Ground state of 16 particles with the Yukawa repulsion exp(−2r)/r in a 3D harmonic trap

16 identical classical particles move in 3 dimensions, each with the energy U = ρ²/2 at distance ρ from the centre. Each of the 120 pairs adds v = exp(−2r)/r, with r the straight-line distance. Enclose the lowest energy E₀ over all configurations.

Bounds, including the cost of any other n, are rounded outwards (lower ones down, upper ones up). Gaps come from the printed bounds, and shares of the gap are rounded so that they add up.

The tangent in r² at r = 1.49 gives v ≥ 0.10192 − 0.030557r² (rounded outwards). As Σ_pairs r² ≤ 16 Σρ², each particle is left with U − 0.488912ρ² ≥ 0, and E₀ ≥ 12.23.

The best of 600 numerical descents (point group D3), with its particles grouped by ρ, and with distances and energies from the unrounded positions:
particles | ρ | nearest r | ΣU | Σv within
1 | 0 | 1.137 | 0 | 0
15 | 1.14 to 1.17 | 0.98 to 1.09 | 10.146 | 4.685
Pairs between rows add 1.261. The total, verified and rounded up, gives E₀ ≤ 16.092.

Let K(x, x′) = Σ_m K_m(ρ, ρ′) P_m(cos γ), with Legendre polynomials of the angle γ at the centre. If each K_m is a positive semidefinite form in a few functions of ρ, then Σ_ij K, with i = j included, is a sum of squares. Subtracting it and sharing the one-body terms among the pairs gives E₀ ≥ 120 min [v − 2K(x, x′) + W(x) + W(x′)] with W = [U − K(x, x)]/15. With functions adapted to the trial configuration above, a semidefinite program picks K at sampled positions, and the minimum is then bounded rigorously on small cells, and far out by the growth of U. Its dual, the relaxed optimum, is a pair distribution that no configuration need have. The table gives its (uncertified) particle count and mean ρ in zones cut midway between the rows above. Gaps are relative to 16a|v′(a)| = 5.92, with a = 1.04 the median nearest distance.
functions for m = 0, 1, … | relaxed optimum | lower bound | gap | seconds
3 1 1 | 1.04 at 0.18, 14.96 at 1.05 | 13.44 | 45% | 5.3
4 2 1 1 1 | 0.11 at 0.39, 15.89 at 1.05 | 15.00 | 18% | 5.8
4 3 2 2 1 1 1 | 1.03 at 0.05, 14.97 at 1.16 | 15.975 | 2.0% | 6.3
5 4 3 3 2 2 1 1 | 1.01 at 0.01, 14.99 at 1.16 | 16.028 | 1.1% | 7.2
6 4 4 3 3 2 2 1 1 1 1 0 1 | 1 at ≈0, 15 at 1.16 | 16.042 | 0.84% | 7.6

A harmonic costs nothing on a thin shell where its own sum vanishes. On the trial's largest row, the unrounded angles give Σ_ij P_m(cos γ) = 0, 0.06, 0.12, 0.35, 0.01, 22.04, 59.57, 6.34, 1.23, 4.08, 12, 19.85 for m = 1 to 12. Of the best kernel's gap of 0.050 (with shares from unrounded values), 33% is the trial's Σ_ij K, led by m = 4 (15%), m = 3 (10%) and m = 2 (7%). Passing from sampled positions to whole cells loses 4%, and the rest is pairs above the minimum.

The number n of particles with ρ < 0.5625 is 1 in the trial and 1 in the best kernel's relaxed optimum. Once n is fixed, pairs with two, one or no particles there can have separate minima. For n = 1 a new kernel gives 15 × 0.13559 + 105 × 0.133414 ≥ 16.042. One more kernel is made for n = 0 and one for n = 2 to 16 together (28 s in all), and each n takes the best bound from any kernel, the earlier ones included:
n | E, at least
0 | 16.221
1 | 16.042
2 | 16.151
3 | 16.280
4 to 16 | 16.405
Every ground state thus has n = 1, and any other n costs at least 0.059 more. In all, 16.042 ≤ E₀ ≤ 16.092, a gap of 0.84% against the tangent's 65%.